Bounds on the lowest ²E₁ and ⁴A₂ levels of H₆³⁺ (pentagonal pyramid, R = 2 bohr)

Three electrons move in the continuum around fixed nuclei: H(1) is the apex of a pentagonal pyramid with every edge R, and H(2), H(3), H(4), H(5) and H(6) go round its base, where R = 2. In atomic units Ĥ = h₁ + h₂ + h₃ + 1/r₁₂ + 1/r₁₃ + 1/r₂₃, with h = −∇²/2 − 1/r_H(1) − 1/r_H(2) − 1/r_H(3) − 1/r_H(4) − 1/r_H(5) − 1/r_H(6). Energies omit the nuclear repulsion, 10·1/2 + 5·1/3.236 ≈ 6.545. The point group is C5v, with H(1) at (0, 0, 0.88) and H(2) at (1.70, 0, −0.18) and the others placed by symmetry. In each of the sectors ²E₁ (transforming like x) and ⁴A₂, the levels are E₀ ≤ E₁ ≤ …, with each multiplet counted once. Enclose E₀.

Bounds are rounded outwards (lower ones and ρ down, upper ones up). Percentage gaps come from the printed numbers.

The simplest bound unites the centres. With the hydrogen-like g_A = −∇²/2 − 6/r_A, h = (1/6)g_H(1) + (1/6)g_H(2) + (1/6)g_H(3) + (1/6)g_H(4) + (1/6)g_H(5) + (1/6)g_H(6), so dropping the repulsion and filling each g's shells gives at least −40.5 for doublets (1s² 2s) and −27 for quartets (1s 2s 2p). The states of h below −0.88 are counted by the eigenvalues above 1 of its Birman–Schwinger kernel. Expanding that in 1224 Sturmians, with a bound on the rest, shows that eigenvalue number 27 is at most 0.964, so there are only 26: 8×a₁ + 5×e₁ + 4×e₂. Gaussian orbitals |i⟩ approximate those, and 2×e₁ + 2×a₁ + e₂ more allow for correlation. Bounds on their residuals prove h ≥ Σ eᵢ|i⟩⟨i| − 0.88(1 − P), where P projects on all 34. These are the main ones used below, with their radius about the centre of charge, their mean inverse distance from each kind of centre (which shows where they sit) and their e:

orbital | √⟨r²⟩ | ⟨1/r_H(1)⟩ | ⟨1/r_H(2)⟩ | e
1a₁ | 1.44 | 0.93 | 0.58 | −3.1823
1e₁ | 1.89 | 0.55 | 0.60 | −2.5587
2a₁ | 1.85 | 0.96 | 0.50 | −2.2635
1e₂ | 2.23 | 0.46 | 0.58 | −1.9526
2e₁ | 2.6 | 0.48 | 0.41 | −1.5405

Without repulsion a configuration has its bare energy, the sum of its e. Bazley's projection restores part of the repulsion: by Cauchy–Schwarz, 1/r₁₂ is at least the operator that is (Q r₁₂ Q)⁻¹ on a set Q of orbital pairs and 0 elsewhere. One use of it is to split Ĥ into pairs, as half the sum of hᵢ + hⱼ + 2/rᵢⱼ. Each term is then above −4.924 (³E₁) as a triplet and −5.250 (¹A₁) as a singlet. That gives (3/4)(−4.924 − 5.250) ≥ −7.631 for doublets, which have on average 3/2 pairs of each kind, and (3/2)(−4.924) ≥ −7.386 for quartets, whose three pairs are all triplets. With the three projected repulsions kept together, a state with an electron outside P is only known to lie above the other two electrons' bound plus that electron's −0.88. That is a ceiling on the bounds, at −5.765 − 0.88 = −6.645 for doublets and −5.320 − 0.88 = −6.200 for quartets. With all pairs in Q, the sectors with the lowest bounds are:

sector | lowest configuration | bare | configurations | E₀ ≥
²E₁ | (1a₁)² 1e₁ | −3.1823 − 3.1823 − 2.5587 = −8.9233 | 2628 | −7.418
²A₁ | (1a₁)² 2a₁ | −3.1823 − 3.1823 − 2.2635 = −8.6281 | 1490 | −7.098
²E₂ | (1a₁)² 1e₂ | −3.1823 − 3.1823 − 1.9526 = −8.3172 | 2592 | −6.986
²A₂ | 1a₁ (1e₁)² | −3.1823 − 2.5587 − 2.5587 = −8.2997 | 1160 | −6.804
⁴A₂ | 1a₁ (1e₁)² | −3.1823 − 2.5587 − 2.5587 = −8.2997 | 605 | −7.051
⁴E₁ | 1a₁ 1e₁ 2a₁ | −3.1823 − 2.5587 − 2.2635 = −8.0045 | 1202 | −6.731
⁴E₂ | 1a₁ 1e₁ 1e₂ | −3.1823 − 2.5587 − 1.9526 = −7.6936 | 1185 | −6.535
⁴A₁ | 1a₁ 1e₁ 2e₁ | −3.1823 − 2.5587 − 1.5405 = −7.2815 | 605 | ceiling

The next bare energies in ²E₁ are 1a₁ 1e₁ 2a₁ at −8.0045, (1a₁)² 2e₁ at −7.9051 and 1a₁ 1e₁ 1e₂ at −7.6936. The next bare energies in ⁴A₂ are (1e₁)² 2a₁ at −7.3809, 1a₁ 1e₁ 2e₁ at −7.2815 and 1a₁ (1e₂)² at −7.0875. With Q limited to pairs of the lowest orbitals (47 s in all), the ceiling and the first two levels' bounds are:

orbitals | ²E₁ ceiling | E₀ ≥ | E₁ ≥ | ⁴A₂ ceiling | E₀ ≥ | E₁ ≥
3 | −6.688 | −7.613 | −7.506 | −6.326 | −7.122 | −7.088
4 | −6.678 | −7.497 | −7.339 | −6.227 | −7.121 | −7.088
6 | −6.677 | −7.477 | −7.337 | −6.222 | −7.094 | −6.882
9 | −6.663 | −7.458 | −7.111 | −6.212 | −7.081 | −6.660
13 | −6.657 | −7.443 | −6.828 | −6.207 | −7.069 | −6.378
20 | −6.655 | −7.439 | −6.695 | −6.205 | −7.065 | −6.246
26 | −6.653 | −7.435 | −6.668 | −6.205 | −7.062 | ceiling
29 | −6.649 | −7.425 | −6.660 | −6.201 | −7.055 | ceiling
34 | −6.645 | −7.418 | −6.651 | −6.200 | −7.051 | ceiling

For a normalized ψ of K symmetrized correlated Gaussians, λ = ⟨Ĥ⟩ is an upper bound and r = (Ĥ − λ)ψ is the residual. If λ < ρ ≤ E₁, then (Ĥ − E₀)(Ĥ − ρ) ≥ 0, which gives Temple's E₀ ≥ λ − ‖r‖²/(ρ − λ). Even with half its kinetic energy, h is certified to stay above −3.8. So with T the electrons' kinetic energy and any s > 0, Ĥ + c ≥ (T + s)/2 for c = 11.4 + s/2. Dividing the product by Ĥ + c discounts the residual's short wavelengths, and gives the weighted bound E₀ ≥ λ − μ(ρ + c)/(ρ − λ) for a certified μ ≥ 2⟨r|(T + s)⁻¹|r⟩. Both norms are rounded up far enough to cover the rounding of λ.

²E₁ has ρ = −6.651, s = 2 and c = 12.4:

K | λ | ‖r‖² | μ | Temple's bound | weighted bound | seconds
1 | −7.156 | 1.64 | 0.309 | −10.41 | −10.674 | 0.4
2 | −7.221 | 1.50 | 0.232 | −9.86 | −9.561 | 0.9
4 | −7.318 | 1.31 | 0.116 | −9.29 | −8.318 | 1.7
8 | −7.352 | 0.688 | 0.0499 | −8.334 | −7.762 | 4.1
16 | −7.371 | 0.574 | 0.0225 | −8.169 | −7.551 | 15
32 | −7.3788 | 0.318 | 0.00937 | −7.816 | −7.4529 | 53
64 | −7.3821 | 0.231 | 0.00338 | −7.699 | −7.4087 | 200

In the last row ρ − λ = 0.7311, so the weighted bound subtracts 0.00338·5.749/0.7311 ≤ 0.0266.

⁴A₂ has ρ = −6.2, s = 2 and c = 12.4:

K | λ | ‖r‖² | μ | Temple's bound | weighted bound | seconds
1 | −6.910 | 1.52 | 0.191 | −9.06 | −8.578 | 0.4
2 | −6.977 | 1.17 | 0.0902 | −8.49 | −7.697 | 0.9
4 | −7.009 | 0.834 | 0.0420 | −8.04 | −7.331 | 2.4
8 | −7.023 | 0.600 | 0.0199 | −7.753 | −7.173 | 5.9
16 | −7.0316 | 0.335 | 0.00620 | −7.435 | −7.0779 | 15
32 | −7.0336 | 0.199 | 0.00201 | −7.273 | −7.0486 | 61
64 | −7.03438 | 0.101 | 0.000575 | −7.156 | −7.03866 | 220

In the last row ρ − λ = 0.83438, so the weighted bound subtracts 0.000575·6.2/0.83438 ≤ 0.00428.

Here are the lower bounds together. In brackets is each one's gap to the best upper bound, relative to the ionization energy (the ion's ground energy, from a separate trial function, less this level's upper bound: −5.747 + 7.382 = 1.635 for ²E₁) and the mean electron repulsion (1.197 for ⁴A₂).

method | ²E₁ | ⁴A₂
united centres | −40.5 (2026%) | −27 (1668%)
bare | −8.9233 (94%) | −8.2997 (106%)
pairs | −7.631 (15%) | −7.386 (29%)
Bazley, 34 orbitals | −7.418 (2.2%) | −7.051 (1.4%)
Temple | −7.699 (19%) | −7.156 (10%)
weighted | −7.4087 (1.6%) | −7.03866 (0.36%)
E₀ ∈ | [−7.4087, −7.3821] | [−7.03866, −7.03438]

⁴A₂ − ²E₁ is in [0.34344, 0.37432], and the first row whose bound on ⁴A₂ proves that order is "Bazley, 34 orbitals". Adding at least 6.545 for the centres puts ²E₁ above −0.864, at least 0.636 above separated ground-state H + H + H + H⁺ + H⁺ + H⁺ (−1/2 − 1/2 − 1/2 = −1.5). Adding at least 6.545 for the centres puts ⁴A₂ above −0.494, at least 1.006 above separated ground-state H + H + H + H⁺ + H⁺ + H⁺. The lowest doublet is ²E₁, as the same methods give ²A₁ ≥ −7.098, ²E₂ ≥ −6.986 and ²A₂ ≥ −6.804. The lowest quartet is ⁴A₂, as the same methods give ⁴E₁ ≥ −6.731, ⁴E₂ ≥ −6.535 and at least −6.200 in every other sector. The last trial functions have these means, which are not bounds (Σ runs over the electrons or their pairs, and equivalent centres are averaged):

state | kinetic energy | r₁₂ | Σ1/rᵢⱼ | Σ1/r_H(1) | Σ1/r_H(2)
²E₁ | 2.016 | 2.57 | 1.399 | 2.127 | 1.734
⁴A₂ | 2.384 | 2.81 | 1.197 | 1.856 | 1.752